Moment bounds for a square of two-orbital ions with 12 electrons

The cluster has eight orbitals and 12 electrons, with model parameters in eV:
- ions A, C and D: orbitals a and b at ε = 0, with a raised by 0.3; U = 2.5, J = 0.5
- ion B: orbitals a and b at ε = 0, with a raised by 0.3; U = 2.5, J = 0.5
Each atom has Σ εᵢnᵢ + U Σ nᵢ↑nᵢ↓, plus Kanamori's (U − 5J/2)nᵢnⱼ − 2J Sᵢ·Sⱼ + J(c†ᵢ↑c†ᵢ↓cⱼ↓cⱼ↑ + h.c.) for each pair of its orbitals. The hopping −t Σσ (c†ᵢσ cⱼσ + h.c.) has t = 1.4 for A(a)–B(a), B(a)–C(a), C(a)–D(a) and A(a)–D(a); t = 0.35 for A(b)–B(b), B(b)–C(b), C(b)–D(b) and A(b)–D(b).

E(S) is this finite model's lowest energy with total spin S, measured from 21.2 eV, the rounded minimum without hopping. Do high-degree operators on single atoms or bilinears between atoms give the better lower bound?

Bounds are rounded outwards (lower ones down, upper ones up, after a tiny safety margin that can shift even round values). Gaps and percentages come from the printed numbers, and those marked ≤ are rounded up.

Writing n(s) for n electrons with spin s, the interacting atoms have these lowest energies at and near their fillings:
- A, B, C and D: 2(0) at 2.217; 2(1) at 1.3; 3(1/2) at 5.3; 4(0) at 10.6

Without hopping, a lowest state has 3(1/2) on A, 3(1/2) on B, 3(1/2) on C and 3(1/2) on D, at 5.3 + 5.3 + 5.3 + 5.3. With it, numerical eigenvectors give E(0) ≤ −4.5851, E(1) ≤ −4.2601 and E(2) ≤ −2.4997. For certified lower bounds we minimize ⟨H⟩ over symmetric moments that make ⟨X†Y⟩ positive semidefinite for X and Y in one list for the whole cluster, in a state annihilated by Σnᵢ − 12, by the total Sᶻ − S and S⁺, and by operators that lead to an impossible sector. The list always has 1, c, c† and the bilinears within each atom.

One route adds the bilinears between atoms, which gives the D, Q and G conditions. The other makes each interacting atom's density matrix positive, and adds the spin-½ parts of its cubic operators c†cc and quintic ones c†c†ccc, with adjoints, in which just one orbital, a hopping one, appears an odd number of times. For example, with A's orbitals numbered in order, the commutator of c₁↑ with that atom's energy is 0.3c₁↑ + 2.5n₁↓c₁↑ + n₂↑c₁↑ + 1.5n₂↓c₁↑ − 0.5S⁻₂c₁↓ + 0.5c†₁↓c₂↓c₂↑. Spin dressing adds Sᶻc↑ + S⁻c↓, with an ion's spin and another atom's hopping electron.

constraints | moments for each S | seconds | E(0) ≥ | E(1) ≥ | E(2) ≥ | gap/|E(0)|
atomic density matrices | 44, 85, 85 | 0.2 | −6.401 | −6.001 | −3.201 | 40%
those + cubic | 100, 197, 197 | 0.6 | −5.154 | −4.720 | −2.5930 | 12%
those + cubic + quintic | 220, 437, 437 | 1.3 | −5.030 | −4.628 | −2.5930 | 9.7%
DQG | 114, 260, 260 | 0.7 | −4.6566 | −4.3014 | −2.5003 | 1.6%
DQG + atomic density matrices | 117, 265, 265 | 1.8 | −4.6566 | −4.3014 | −2.5003 | 1.6%
both routes | 277, 585, 585 | 3.4 | −4.6411 | −4.3011 | −2.5003 | 1.2%
both + spin dressing | 365, 773, 773 | 6.9 | −4.6280 | −4.2965 | −2.4998 | 0.94%

For the singlet, which hopping takes down to −4.59 eV, the atomic route leaves 6.2 times the gap that DQG does. The trial states put the triplet 325 meV above the singlet, and the table proves at least 288.6 meV. These are some uncertified optimal moments for S = 0, each rounded on its own, where a hop is Σσ (c†c + h.c.).

mean of | first row | with cubic | DQG | last row | trial state, symmetrized
electrons in A(a) | 1.500 | 1.349 | 1.487 | 1.491 | 1.499
electrons in A(b) | 1.500 | 1.651 | 1.513 | 1.509 | 1.501
spin squared on A | 0.750 | 0.727 | 0.724 | 0.712 | 0.705
hop A(a)–B(a) | 1.000 | 0.985 | 0.951 | 0.954 | 0.960
hop A(b)–B(b) | 1.000 | 0.680 | 0.835 | 0.852 | 0.869
spin product of A and B | −0.425 | −0.251 | −0.213 | −0.210 | −0.207

Scaling every hopping changes the comparison as follows.

S | factor | E(S) ≤ | with cubic | gap | DQG | gap
0 | 0.25 | −0.5153 | −0.654 | 27% | −0.5205 | 1.0%
0 | 0.5 | −1.5811 | −2.018 | 28% | −1.6167 | 2.3%
0 | 2 | −11.3342 | −11.781 | 3.9% | −11.3622 | 0.25%
0 | 4 | −25.1531 | −25.459 | 1.2% | −25.1644 | 0.045%
1 | 0.25 | −0.3970 | −0.561 | 41% | −0.3982 | 0.30%
1 | 0.5 | −1.3987 | −1.833 | 31% | −1.4810 | 5.9%
1 | 2 | −10.3845 | −10.792 | 3.9% | −10.4060 | 0.21%
1 | 4 | −22.8850 | −23.217 | 1.5% | −22.8968 | 0.052%
2 | 0.25 | −0.056384 | −0.0943 | 67% | −0.056441 | 0.10%
2 | 0.5 | −0.8081 | −0.8714 | 7.8% | −0.8120 | 0.48%
2 | 2 | −5.97359 | −6.083 | 1.8% | −5.97368 | ≤0.01%
2 | 4 | −12.96148 | −13.078 | 0.90% | −12.96149 | ≤0.01%